Relaxation rate of a facilitated spin chain with a softened constraint

In equilibrium the sites of an infinite chain independently hold 0 or 1, with probabilities 4/5 and 1/5. Site i is redrawn at rate 1 if at least one of the sets {i + 1} and {i + 2} holds only 1's, and at rate 1/4 otherwise. Bound the generator's gap Δ.

All bounds are rounded outwards (lower ones down, upper ones up). The percentage width comes from the printed bounds, as does the percentage after “at least”, which is rounded down.

Minus the generator is H = Σhᵢ, where hᵢ = g(1 − average over site i), and the rate g depends on the context, which is written with a dot for that site. Comparison with independent sites gives Δ ≥ 1/4.

On 2 free sites (in parentheses) between fixed ones, the nonzero blocks of H are
(00,01,10,11)00: [[2,−1,−1,0], [−4,8,0,−4], [−4,0,5,−1], [0,−16,−4,20]]/20, characteristic polynomial x(4x − 1)(20x² − 30x + 7), eigenvalues 0, 1/4, (15 − √85)/20, (15 + √85)/20
(00,01,10,11)01: [[5,−4,−1,0], [−16,20,0,−4], [−4,0,8,−4], [0,−16,−16,32]]/20, characteristic polynomial x(x − 1)(20x² − 45x + 13), eigenvalues 0, (45 − √985)/40, 1, (45 + √985)/40
(00,01,10,11)10 (and 1 more with this spectrum): [[2,−1,−1,0], [−4,5,0,−1], [−4,0,5,−1], [0,−4,−4,8]]/5, eigenvalues 0, 1 (×2), 2

On 3 free sites, the slowest blocks of H are
(000,001,010,011,100,101,110,111)00: [[3,−1,−1,0,−1,0,0,0], [−4,12,0,−4,0,−4,0,0], [−4,0,9,−1,0,0,−4,0], [0,−16,−4,24,0,0,0,−4], [−4,0,0,0,6,−1,−1,0], [0,−16,0,0,−4,24,0,−4], [0,0,−16,0,−4,0,21,−1], [0,0,0,−16,0,−16,−4,36]]/20, characteristic polynomial x(4x − 1)(20x² − 30x + 7)(2000x⁴ − 10000x³ + 16975x² − 11255x + 2196), eigenvalues 0, 1/4, (15 − √85)/20, 0.328, 1.19, …
(000,001,010,011,100,101,110,111)01: [[6,−4,−1,0,−1,0,0,0], [−16,24,0,−4,0,−4,0,0], [−4,0,12,−4,0,0,−4,0], [0,−16,−16,36,0,0,0,−4], [−4,0,0,0,9,−4,−1,0], [0,−16,0,0,−16,36,0,−4], [0,0,−16,0,−4,0,24,−4], [0,0,0,−16,0,−16,−16,48]]/20, characteristic polynomial x(x − 1)(20x² − 45x + 13)(500x⁴ − 3250x³ + 7075x² − 5855x + 1374), eigenvalues 0, (45 − √985)/40, 0.382, 1, 1.28, …

A short certificate, checked exactly, is M = 0.2{h₁,h₂} + 0.8{h₂,h₃} + {h₁,h₃} + ΣᵢΣ_P aᵢ(P) g(P) Pᵢ ≥ 0, where h = Σg(P) P, with one projector P for each context:
context | g | a₁, a₂, a₃ | g − Σa
·00 | 1/4 | 0.02, −0.02, 0.01 | 0.24
·01 | 1 | 0.6, 0, 0.16 | 0.24
·10 | 1 | 0.1, 0.65, 0.01 | 0.24
·11 | 1 | 0.7, 0.02, 0.04 | 0.24
The anticommutators have total weight 1 at each distance up to 2, as in H², and farther terms commute and have products ≥ 0. So the translates of M add up to at most H² − 0.24H, and Δ ≥ 0.24.

Upper bounds. A test function Σₓe^(ikx)uₓ gives Δ ≤ f/S, its Dirichlet form over its variance, per site. Below, [w] is 1 where the string w occurs and 0 elsewhere. For u = [0000] at k = 0, f sums probability × rate × |change|² over one direction of each move that contributes: 000(1→0)000 0.05243 × 1/5 × 16; 000(1→0)001 0.01311 × 1/5 × 9; 000(1→0)01 256/15625 × 4/5 × 4; 000(1→0)1 64/3125 × 4/5 × 1; 100(1→0)000 0.01311 × 1/5 × 9; 100(1→0)001 256/78125 × 1/5 × 4; 100(1→0)01 64/15625 × 4/5 × 1; 10(1→0)000 256/15625 × 1/5 × 4; 10(1→0)001 64/15625 × 1/5 × 1; 1(1→0)000 64/3125 × 1/5 × 1. S is the Fourier sum of the covariances at all distances, and both come from unrounded values. The best few distinct bounds from each length of string, with k the best multiple of π/2 or π/3 for each u:
u | mean | covariance at distance 0, 1, … | k | S | f | Δ ≤
[0] | 4/5 | 4/25 | 0 | 4/25 | 52/625 | 13/25
[00] | 16/25 | 144/625, 64/625 | 0 | 272/625 | 624/3125 | 39/85
[10] | 4/25 | 84/625, −16/625 | π | 116/625 | 276/3125 | 69/145
[000] | 64/125 | 0.250, 0.147, 0.0655 | 0 | 2112/3125 | 4048/15625 | 23/60
[100] | 16/125 | 0.112, −256/15625, −256/15625 | π/2 | 2256/15625 | 896/15625 | 56/141
[0000] | 256/625 | 0.242, 0.160, 0.0944, 0.0419 | 0 | 0.8343 | 0.3077 | 0.369
[00000] | 1024/3125 | 0.220, 0.155, 0.102, 0.0604, … | 0 | 0.9090 | 0.3399 | 0.374
[000000] | 0.262 | 0.193, 0.141, 0.0991, 0.0655, … | 0 | 0.916 | 0.356 | 0.389
Optimizing u on 2, 3, 7, 9 sites (2, 4, 64, 256 parameters, 0.7 s) gives Δ ≤ 0.45881, 0.370, 0.355712, 0.355683.

Lower bounds. Let εₘ be the least nonzero level of m consecutive terms with the worst fixed boundary. Terms more than 2 apart commute, so their products are ≥ 0, and ‖h‖ ≤ 1. Squaring the block and adding its translates, as Knabe did, then gives Δ ≥ (mεₘ − 2²)/(m − 2), which no length below makes positive. More flexibly, a semidefinite program makes Σᵢⱼhᵢhⱼ/(m − |i − j|) − γΣhᵢ/m + Y⊗1 − 1⊗Y ≥ 0 on the block, where Y acts on the excited states of m − 1 terms, within each class of strings that they connect. Over all translates Y cancels and only distant products are missing, so H² ≥ γH and Δ ≥ γ.
m | largest matrix | εₘ ≥ | that boundary | unknowns in Y | γ | seconds
3 | 8 | 1/4 | …00 | 24 | 0.273 | 0.04
4 | 16 | 1/4 | …00 | 112 | 0.328 | 0.05
5 | 32 | 1/4 | …00 | 480 | 0.3541 | 0.1
6 | 64 | 1/4 | …00 | 1984 | 0.35535 | 3
7 | 128 | 0.249999 | …00 | 8064 | 0.355635 | 85
8 | 256 | 0.249999 | …00 | – | not run | 0.2

What mattered at m = 6. Each version of that inequality is limited by a worst block state (uncertified), whose products at distance 0, 1, … add up to about the best γ, in units of its energy. With Y = 0 it has ≈0, ≈0, ≈0, ≈0, ≈0, 100% of its energy on successive terms, whereas Y forces equal shares.
version | % of its energy in the leading contexts | products by distance | γ
Y = 0 | ·00: 100 | 0.250, ≈0, ≈0, ≈0, ≈0, ≈0 | 0.249
no products beyond distance 2 | ·00: 86, ·01: 8, ·10: 5, ·11: 1 | 0.355, 0.003, −0.026 | 0.331
full | ·00: 81, ·01: 11, ·10: 7, ·11: 1 | 0.397, −0.010, −0.045, 0.009, 0.004, 0.0003 | 0.35535

So 0.355635 ≤ Δ ≤ 0.355683, a width of 0.013% of the upper bound. The level ε₈ ≤ 0.250001, with ≈0, ≈0, ≈0, ≈0, ≈0, ≈0, ≈0, 100% of its energy on successive terms, lies at least 29% below Δ: the ends put it inside the bulk gap.